⁹⁵Pd in the p1/2–g9/2 shell model with a surface delta force

⁹⁵Pd is modelled as eight protons and eleven neutrons outside an inert ⁷⁶Sr core, in the finite basis of the orbits 1p1/2 and 0g9/2 at ε = 0 and 0.9 MeV. They interact only through the surface delta force −4πA δ(Ω₁₂), with all radial integrals set to 1 and A = 0.2 MeV. Bound the ground-state energy E, the lowest of 438 levels.

After allowing for any numerical error, bounds are rounded outwards (lower ones down, upper ones up). Gaps come from the printed numbers.

Diagonal elements of the interaction V, in MeV:
p1/2–p1/2, J = 0, 1: −0.20, −0.20
p1/2–g9/2, J = 4, 5: −0.40, −0.22 (T = 0) and 0, −0.18 (T = 1)
g9/2–g9/2, J = 0…9: −1.00, −0.52, −0.24, −0.22, −0.13, −0.18, −0.07, −0.20, −0.04, −0.36
Between J = 0 pairs in p1/2, g9/2, V ≈ [−0.20, −0.45; −0.45, −1.00].

Average over all determinants of protons (p1/2)² (g9/2)⁶, neutrons (p1/2)² (g9/2)⁹. Pair counts times means of the unrounded V, isospin 0 then 1, are 3·(−0.200) + 3·(−0.200) for p1/2–p1/2, 15·(−0.300) + 45·(−0.100) for p1/2–g9/2 and 29.7·(−0.273) + 75.3·(−0.111) for g9/2–g9/2. With Σε = 13.5, this centroid gives E ≤ −13.16.

H is the sum over 171 pairs of V + (ε₁ + ε₂)/18, whose lowest eigenvalues, with their (J, T), are at least −1.118 (0⁺, 1), −0.565 (1⁺, 0), −0.351 (4⁻, 0) and −0.263 (9⁺, 0). So E ≥ 171·(−1.118) ≥ −191.18. By Sasaki's bound one pair state holds at most (19 − 1)/2 = 9 pairs, so filling the multiplets gives E ≥ 27·(−1.118) + 27·(−0.565) + 81·(−0.351) + 36·(−0.263) ≥ −83.34.

Minimizing ⟨H⟩ over two-body density matrices that obey necessary conditions gives a lower bound. Coupled to good angular momentum, the matrix has 18 entries, with ⟨T²⟩ ≥ 15/4. D, Q and G require ⟨O†O⟩ ≥ 0 for O = aa, a†a† and a†a, and T1 and T2 require ⟨O†O + OO†⟩ ≥ 0 for a†a†a† and a†a†a, in blocks labelled by the rank, parity and isospin of O. Where a row's optimum clearly violates a block not yet imposed, one is named. The last row gives up isospin averaging, to fix exactly Z = 8 valence protons.
conditions | blocks, largest size | E ≥ | gap | violated eigenvalue | time
D | 14, 2 | −191.16 | 10754% | G(1⁺, 0): −15 | 8 ms
DQ | 28, 2 | −23.14 | 509% | G(1⁺, 0): −0.68 | 10 ms
DG | 38, 2 | −16.34 | 94% | Q(7⁺, 0): −0.15 | 20 ms
DQG | 52, 2 | −15.74 | 57% | T2(11/2⁺, 1/2): −0.048 | 20 ms
+T1 | 93, 5 | −15.74 | 57% | T2(11/2⁺, 1/2): −0.048 | 60 ms
+T2 | 140, 16 | −15.45 | 40% | – | 0.1 s
+sharp Z | 156, 32 | −15.09 | 18% | – | 0.4 s
From above, Hartree–Fock (0.1 s) gives −13.88 and diagonalization in the better parity sector (221 states, 80 ms) gives −14.80. So −15.09 ≤ E ≤ −14.80 MeV, with the lower bound from the +sharp Z row, whose own certificate isn't printed. Gaps to that upper bound are shares of 1.64 MeV, the trial state's gain below the centroid.

In the trial state, the DQG certificate's squares make up its gap of 0.94 MeV (G 65%, Q 35%). Of its 24 G blocks, these matter most. Listed, from unrounded values, are the lowest eigenvalue at the DQ optimum, the MeV lost if the block is dropped, its squares' value in the trial state, and the main transitions in its leading square.
block | eigenvalue | loss | value | transitions
(1⁺, 0) | −0.68 | 0.68 | 0.08 | 99% g9/2→g9/2
(9⁺, 0) | −0.68 | 0.15 | 0.21 | 100% g9/2→g9/2
(5⁻, 0) | −0.48 | 0.11 | 0.05 | 81% g9/2→p1/2, 19% p1/2→g9/2
(5⁺, 0) | −0.68 | 0.066 | 0.23 | 100% g9/2→g9/2
(3⁺, 0) | −0.68 | 0.050 | 0.01 | 100% g9/2→g9/2

The orbits' occupations (uncertified), and the number of pairs in the fullest J = 0 isotriplet, with I the total spin:
optimum | p1/2 | g9/2 | pairs | ⟨I²⟩
DQ | 3.53 | 15.47 | 11.71 | −337.6
DQG | 3.81 | 15.19 | 3.86 | 0.0
+T1 | 3.81 | 15.19 | 3.86 | 0.0
+T2 | 3.84 | 15.16 | 3.75 | 0.5
Hartree–Fock | 4.00 | 15.00 | 3.00 | 40.8
diagonalization | 3.88 | 15.12 | 3.33 | 24.8
The +T2 optimum is still no state, as an odd number of nucleons has ⟨I²⟩ ≥ 3/4.

Neighbouring nuclei, with the same H, have these two lower bounds and upper bound:
nucleus | DQG | +T2, proton number fixed exactly | E ≤
⁹³Pd | −13.63 | −12.97 | −12.38
⁹⁴Pd | −14.76 | −14.18 | −14.15
⁹⁵Pd | −15.74 | −15.09 | −14.80
Removing a neutron from ⁹⁵Pd changes E by 0.62 to 0.94 MeV.